Ground-state bootstrap of a Fermi–Pasta–Ulam–Tsingou chain with fixed ends

On the whole of ℝ², with ħ = 1, H = ½(p_x² + p_y²) + V and
  V = [x³ + (y − x)³ − y³] + [x⁴ + (y − x)⁴ + y⁴].
Bound the ground energy E₀ on both sides.

Bounds, including derived ones, are rounded outwards (lower ones down, upper ones up). Widths, growth factors and percentages come from the printed numbers, and keep two significant digits.

Expanded, V = 2x⁴ − 4x³y + 6x²y² − 4xy³ + 2y⁴ + 3x²y − 3xy². The ground state is invariant under (x, y) → (−y, −x). The partial derivatives of V are
  V_x = 8x³ − 12x²y + 12xy² − 4y³ + 6xy − 3y²
  V_y = −4x³ + 12x²y − 12xy² + 8y³ + 3x² − 6xy
Stationarity, ⟨[H, O]⟩ = 0, gives
  O = xp_x: ⟨p_x²⟩ = 8⟨x⁴⟩ − 12⟨x³y⟩ + 12⟨x²y²⟩ − 4⟨xy³⟩ + 6⟨x²y⟩ − 3⟨xy²⟩
  O = p_x: 8⟨x³⟩ − 12⟨x²y⟩ + 12⟨xy²⟩ − 4⟨y³⟩ + 6⟨xy⟩ − 3⟨y²⟩ = 0
So E₀ = ⟨ε⟩, with ε = 6x⁴ − 12x³y + 18x²y² − 12xy³ + 6y⁴ + 7.5x²y − 7.5xy².

Every state has ⟨O†O⟩ ≥ 0, and the ground state also has ⟨O†[H, O]⟩ ≥ 0, as O cannot lower its energy. For O = ∂_x + W, with a polynomial W, these are ⟨P⟩ ≥ 0 and ⟨N⟩ ≥ 0, where
  P = xV_x + W² − W_x, N = ½V_xx − 2WV_x + 0.5|∇W|², and likewise in the other variables.

From below:
  O = ∂_x − 0.1 + 1.9x − 0.5y + 0.3x² + 0.7xy − 0.4y²: P₁ = 8.09x⁴ − 11.58x³y + 12.25x²y² − 4.56xy³ + 0.16y⁴ + 1.14x³ + 8.36x²y − 5.22xy² + 0.4y³ + 3.55x² − 2.04xy + 0.33y² − 0.98x − 0.6y − 1.89
  O = ∂_y + 0.1 − 0.5x + 1.9y + 0.4x² − 0.7xy − 0.3y²: P₂ = 0.16x⁴ − 4.56x³y + 12.25x²y² − 11.58xy³ + 8.09y⁴ − 0.4x³ + 5.22x²y − 8.36xy² − 1.14y³ + 0.33x² − 2.04xy + 3.55y² + 0.6x + 0.98y − 1.89
  ε − 0.5P₁ − 0.5P₂ = 1.875x⁴ − 3.93x³y + 5.75x²y² − 3.93xy³ + 1.875y⁴ − 0.37x³ + 0.71x²y − 0.71xy² + 0.37y³ − 1.94x² + 2.04xy − 1.94y² + 0.19x − 0.19y + 1.89
This equals 1.35 + vᵀGv, where the positive pivots of G's Gaussian elimination show that it is a sum of squares:
  v = (y², xy, x², y, x, 1), G = [1.875, −1.965, 1.81, 0.185, −0.17, −0.985; −1.965, 2.13, −1.965, −0.185, 0.185, 1.04; 1.81, −1.965, 1.875, 0.17, −0.185, −0.985; 0.185, −0.185, 0.17, 0.03, −0.02, −0.095; −0.17, 0.185, −0.185, −0.02, 0.03, 0.095; −0.985, 1.04, −0.985, −0.095, 0.095, 0.54], pivots ≈ 1.9, 0.071, 0.062, 0.011, 0.0091, 0.010
Hence E₀ ≥ 1.35.

From above:
  O = ∂_x + 3.9x − 0.2y: N₃ = −62.4x⁴ + 96.8x³y − 98.4x²y² + 36xy³ − 1.6y⁴ − 46.8x²y + 25.8xy² − 1.2y³ + 12x² − 12xy + 6y² + 3y + 7.625
  O = ∂_y − 0.2x + 3.9y: N₄ = −1.6x⁴ + 36x³y − 98.4x²y² + 96.8xy³ − 62.4y⁴ + 1.2x³ − 25.8x²y + 46.8xy² + 6x² − 12xy + 12y² − 3x + 7.625
  −ε − 0.12N₃ − 0.12N₄ − 0.02V_x + 0.02V_y = 1.68x⁴ − 3.936x³y + 5.616x²y² − 3.936xy³ + 1.68y⁴ − 0.384x³ + 1.692x²y − 1.692xy² + 0.384y³ − 2.1x² + 2.64xy − 2.1y² + 0.36x − 0.36y − 1.83
This equals −2.7 + vᵀGv:
  v = (y², xy, x², y, x, 1), G = [1.68, −1.968, 1.383, 0.192, −0.3571, −1.133; −1.968, 2.85, −1.968, −0.4889, 0.4889, 1.391; 1.383, −1.968, 1.68, 0.3571, −0.192, −1.133; 0.192, −0.4889, 0.3571, 0.166, −0.071, −0.18; −0.3571, 0.4889, −0.192, −0.071, 0.166, 0.18; −1.133, 1.391, −1.133, −0.18, 0.18, 0.87], pivots ≈ 1.7, 0.54, 0.32, 0.013, 0.0057, 0.017
Hence E₀ ≤ 2.7.

Give weight 1 to x and y and weight 2 to each momentum. Both conditions, for all O up to a total weight, and stationarity, for products of two such O, form a semidefinite program in the moments. Its least and greatest ⟨H⟩ bound E₀, and its duals are checked exactly. The width between the bounds is relative to the zero-point energy, E₀ − min V ≈ 1.79.

constraints | free moments | lower | upper | width | seconds
⟨V⟩ with position moments only | 8 | −0.0235 | none | — | 0.01
weight 2, without ⟨O†[H, O]⟩ ≥ 0 | 7 | 1.37 | none | — | 0.01
weight 2 (8 operators) | 9 | 1.37 | 2.51 | 0.64 | 0.03
weight 3 (16 operators) | 19 | 1.7559 | 1.825 | 0.039 | 0.04
weight 4 (30 operators) | 29 | 1.762957 | 1.76394 | 5.5×10⁻⁴ | 0.1
weight 5 (50 operators) | 47 | 1.76299064 | 1.7629926 | 1.1×10⁻⁶ | 0.5
weight 6 (80 operators) | 64 | 1.76299072 | 1.76299074 | 1.1×10⁻⁸ | 2

Trial states give E₀ ≤ 1.92 (Hartree product) and E₀ ≤ 1.76299073 (44 oscillator states a variable). The bootstrap's upper bound passes the first at weight 3.

With constraints left out at weight 4, each bound's distance from the opposite end of the best interval, [1.76299072, 1.76299073], grows by the factor in brackets:

restriction | lower | upper
momenta appear in no product | 1.744 (×560) | 2.46 (×730)
no product of two momenta | 1.76258 (×12) | 1.7644 (×1.5)
no O above weight 2 mixes variables | 1.739 (×710) | 1.830 (×71)
⟨O†O⟩ only without momenta | 1.50 (×7800) | 1.93 (×180)
⟨O†O⟩ only to weight 3 | 1.7593 (×110) | 1.788 (×26)

The same constraints bound other means. The further columns are uncertified.

mean of | certified at weight 4 | a loose optimum at weight 2, without ⟨O†[H, O]⟩ ≥ 0 | Hartree product state
x | [0.02604, 0.02644] | 0.033 | 0.057
x² | [0.24118, 0.24169] | 0.30 | 0.20
xy | [0.07225, 0.07282] | 0.073 | −0.0032
x⁴ | [0.16205, 0.16230] | 0.14 | 0.11
p_x² | [1.18602, 1.18665] | 0.94 | 1.29

The covariance of x and y is in [0.07292, 0.07352], so they are correlated. The variance of x is at least 0.24, so the dipole sum rule makes its polarizability at least 4 × 0.24² ≥ 0.230. A Gaussian with variances 0.19 and 0.19, centred at (0.05, −0.05), gives E₀ ≤ 1.937, above the best upper bound by 9.7% of the zero-point energy.